Two proposed lower bounds for three attracting masses, 1, 1 and 7

In the 3D continuum (ħ = 1), three particles with masses 1, 1 and 7 have
H = p₁²/2 + p₂²/2 + p₃²/14 − 5/r₁₂ − 5/r₁₃ − 3/r₂₃.
E is the bottom of the spectrum at zero total momentum, with no exchange symmetry imposed.
Test these claims.
(a) Replace each −g/r by its tangent in r², −3g/(2d) + gr²/(2d³), with g/d³ = 7mᵢmⱼ. All six modes then have frequency √63, so E ≥ 3√63 − 1.5·(175^(1/3) + 1225^(1/3) + 441^(1/3)).
(b) With reduced masses 1/2, 7/8 and 7/8, no pair can lie below its own ground state, so E ≥ −25/4 − 175/16 − 63/16.

Final and intermediate bounds are rounded outwards (lower ones down, upper ones up) unless marked otherwise, with their coefficients rounded in the safe direction. The gap comes from the printed bounds.

1. A trial state. Any state's mean energy bounds E from above. Put r₁₂ = x + y, r₁₃ = x + z, r₂₃ = y + z, with volume r₁₂r₁₃r₂₃ dx dy dz. For the weight exp(−αx − βy − γz), let Π = αβγ. In units of 1/Π³, the overlap (the integral of 1) is 2(α + β + γ)(αβ + αγ + βγ) − 4Π, and the integral of 1/r₁₂ is 2α²β² + (α + β + γ)Π. By parts, ψ = e^(−F) has ⟨p²⟩ = ⟨∇²F⟩/2. Take ψ = exp(−r₁₂ − 2r₁₃ − 3r₂₃/2).
ψ² has (α, β, γ) = (6, 5, 7), Π = 210 and overlap 2·18·107 − 4·210 = 3012. 1/r₁₂ gives 2·30² + 3780 = 5580, 1/r₁₃ gives 2·42² + 3780 = 7308 and 1/r₂₃ gives 2·35² + 3780 = 6230.
Then p₁² gives 5580 + 2·7308 = 20196, p₂² gives 5580 + (3/2)·6230 = 14925 and p₃² gives 2·7308 + (3/2)·6230 = 23961. The kinetic energy is (1/2)·20196 + (1/2)·14925 + (1/14)·23961 = 19272 and the net attraction is 5·5580 + 5·7308 + 3·6230 = 83130.
Multiplying the exponents by λ gives ⟨H⟩ ≤ 6.3985λ² − 27.599λ. At λ ≈ 2.157, E ≤ −27.599²/(4·6.3985) ≤ −29.76.

2. A bound that holds. Each of these momenta is conjugate to its pair's separation, and is squared using p₁ + p₂ + p₃ = 0:
k₁₂ = 0.4p₁ − 0.6p₂, k₁₂² = 0.4p₁² + 0.6p₂² − 0.24p₃²
k₁₃ = 2p₁/3 − p₃/3, k₁₃² = 2p₁²/3 − 2p₂²/9 + p₃²/3
k₂₃ = 0.8p₂ − p₃/5, k₂₃² = −0.16p₁² + 0.8p₂² + p₃²/5
The kinetic energy is at least 0.599k₁₂² + 0.463k₁₃² + 0.304k₂₃², term by term:
p₁²: 0.4·0.599 + (2/3)·0.463 − 0.16·0.304 ≤ 1/2
p₂²: 0.6·0.599 − (2/9)·0.463 + 0.8·0.304 ≤ 1/2
p₃²: −0.24·0.599 + (1/3)·0.463 + 0.2·0.304 ≤ 1/14
As ak² − g/r ≥ −g²/(4a), E ≥ −(25/0.599 + 25/0.463 + 9/0.304)/4 ≥ −31.34.

3. The claims.
(a) comes to −12.05 (rounded down), and is false: the trial state lies at least 17.71 below it. −1/r is concave in r², so its tangents lie above it, and the number is an upper bound.
(b) comes to −21.13 (rounded down), and is false: the trial state lies at least 8.63 below it. At zero total momentum the pairs' kinetic energies add up to the total only with the weights (mᵢ + mⱼ)/9, which are 2/9, 8/9 and 8/9.

Result: −31.34 ≤ E ≤ −29.76. The gap is 5.3% of the trial state's total binding, 29.76.